Density-matrix conditions for an open chain of 9 sites in the extended Hubbard model

The nine sites have one orbital each, and the eight bonds are 1–2–…–9. The Hamiltonian is H = −t Σ hᵢⱼ + U Σ nᵢ↑nᵢ↓ + V Σ (nᵢ − 1)(nⱼ − 1), where hᵢⱼ = Σσ (c†ᵢσ cⱼσ + h.c.) hops along a bond. Here t = 1, U = 8 and V = 1.5 on the bonds, so energies are in units of t.

We bound E₀, the lowest energy of this finite lattice model with eight electrons and any spin, by minimizing ⟨H⟩ under conditions that every two-electron density matrix obeys. The dual solutions are verified in interval arithmetic.

Bounds are rounded outwards (lower ones down, upper ones up, after a tiny safety margin that can shift even round values). Gaps, gains and their percentages come from the printed numbers.

The one-electron levels are ±1.902, ±1.618, ±1.176, ±0.618 and 0, so eight free electrons close a shell below a gap of 0.618. The best determinant found, which breaks spin symmetry with |n↑ − n↓| up to 0.95, gives E₀ ≤ −3.392 and a Lanczos vector of spin 0 over 15,876 determinants gives E₀ ≤ −4.766, a correlation energy of 1.374.

Averaged over spin rotations and the symmetry (1↔9, 2↔8, 3↔7, 4↔6), the one- and two-electron density matrices have 906 distinct entries, which fix ⟨H⟩ and are tied by ⟨Σnᵢ⟩ = 8 and ⟨c†c(Σnᵢ − 8)⟩ = 0. Condition D asks for ⟨A†A⟩ ≥ 0 for every combination A of products cc, which gives blocks of 45 singlet and 36 triplet pairs. Alone, it lets all 28 electron pairs take the ground state of two electrons with the one-body terms divided by 7, after the products of charges are expanded. That energy is at least −1.3217 for a singlet and −1.3217 for a triplet, so E₀ ≥ 12 + 28×(−1.3217) = −25.0076. This puts 4.71 electrons in one orbital.

Q does the same for c†c†, and G for c†c less a constant, with 81 charge and 81 spin operators. T1 and T2 ask for ⟨A†A + AA†⟩ ≥ 0 with A made of ccc or of c†cc, in which three-electron terms cancel. Here their terms lie on at most two sites or on one of the 7 connected triples. Symmetry splits the blocks further.

conditions | largest block | seconds | E₀ ≥ | gap/correlation energy
DQ | 25 | 0.6 | −11.183 | 467%
DG | 41 | 1 | −6.024 | 92%
DQG | 41 | 1.1 | −5.885 | 81%
DQG + T1 | 43 | 1.4 | −5.159 | 29%
DQG + T2 terms within a bond | 41 | 1.1 | −5.759 | 72%
DQG + T2 terms on any two sites | 113 | 2.7 | −5.349 | 42%
DQG + T1 + T2 | 134 | 4.2 | −5.034 | 20%

The optima found violate the missing conditions by these lowest eigenvalues, for A with a unit vector of coefficients over distinct products of spin orbitals.

optimum | Q (singlet, triplet) | G (charge, spin) | T1 (spin ½, 3/2) | T2 (spin ½, 3/2)
D | −2.8, −2.8 | −11, −14 | −2.6, −0.97 | −7.4, −6.9
DQ | imposed | −1.2, −0.96 | −0.49, −0.31 | −1.2, −0.94
DG | −0.096, −0.0064 | imposed | −0.080, −0.028 | −0.096, −0.083
DQG | imposed | imposed | −0.075, −0.029 | −0.078, −0.081
DQG + T1 | imposed | imposed | imposed | −0.030, −0.052

A most violated T2 operator at the DQG optimum has 0%, 75% and 25% of its weight on one, two and three sites. Of the 0.851 that T1 and T2 gain together, T1 alone brings 85% and T2 within bonds 15%. Taking one block out of DQG lowers its unrounded bound by 5.298 for G's charge block, 1.075 for D's singlets, 0.304 for G's spin block, 0.138 for Q's singlets and 0.026 for D's triplets, and by under 0.001 for Q's triplets. Some of the uncertified optimal moments compare with the symmetry-averaged trial state's as follows.

moment | DQ | DQG | all five | trial state
⟨n₁⟩ | 0.739 | 0.917 | 0.925 | 0.948
⟨n₂⟩ | 0.879 | 0.888 | 0.921 | 0.934
⟨n₃⟩ | 0.937 | 0.874 | 0.864 | 0.851
⟨n₄⟩ | 0.961 | 0.882 | 0.869 | 0.865
⟨n₅⟩ | 0.967 | 0.880 | 0.842 | 0.802
⟨n₁↑n₁↓⟩ | 0.000 | 0.016 | 0.025 | 0.027
⟨n₂↑n₂↓⟩ | 0.000 | 0.033 | 0.050 | 0.050
⟨n₃↑n₃↓⟩ | 0.000 | 0.025 | 0.043 | 0.038
⟨n₄↑n₄↓⟩ | 0.000 | 0.028 | 0.049 | 0.051
⟨n₅↑n₅↓⟩ | 0.000 | 0.026 | 0.043 | 0.037
⟨h₁₂⟩ | 0.356 | 0.926 | 0.949 | 0.983
⟨h₂₃⟩ | 0.174 | 0.820 | 0.783 | 0.697
⟨h₃₄⟩ | 0.099 | 0.845 | 0.938 | 0.962
⟨h₄₅⟩ | 0.072 | 0.837 | 0.902 | 0.895
⟨S₁·S₂⟩ | 0.000 | −0.452 | −0.476 | −0.533
⟨S₂·S₃⟩ | 0.000 | −0.319 | −0.251 | −0.203
⟨S₃·S₄⟩ | 0.000 | −0.349 | −0.330 | −0.343
⟨S₄·S₅⟩ | 0.000 | −0.346 | −0.278 | −0.244
natural occupation 3 | 1.000 | 1.547 | 1.559 | 1.571
natural occupation 4 | 1.000 | 1.200 | 1.278 | 1.448
natural occupation 5 | 1.000 | 0.639 | 0.519 | 0.485
natural occupation 6 | 1.000 | 0.444 | 0.386 | 0.409

As the electron number N varies, the first three rungs give these lower bounds.

N | best determinant | trial spin | E₀ ≤ | DQ | DG | DQG | last gap/correlation energy
4 | −3.433 | 0 | −3.828 | −4.666 | −3.932 | −3.931 | 26%
5 | −4.673 | 1/2 | −5.380 | −7.180 | −5.745 | −5.714 | 47%
6 | −4.905 | 0 | −6.008 | −9.032 | −6.676 | −6.622 | 56%
7 | −4.336 | 1/2 | −5.701 | −10.329 | −6.796 | −6.715 | 74%
8 | −3.392 | 0 | −4.766 | −11.183 | −6.024 | −5.885 | 81%
9 | −2.399 | 1/2 | −3.220 | −12.001 | −3.654 | −3.602 | 47%
10 | 4.608 | 0 | 3.234 | −3.183 | 0.955 | 2.115 | 81%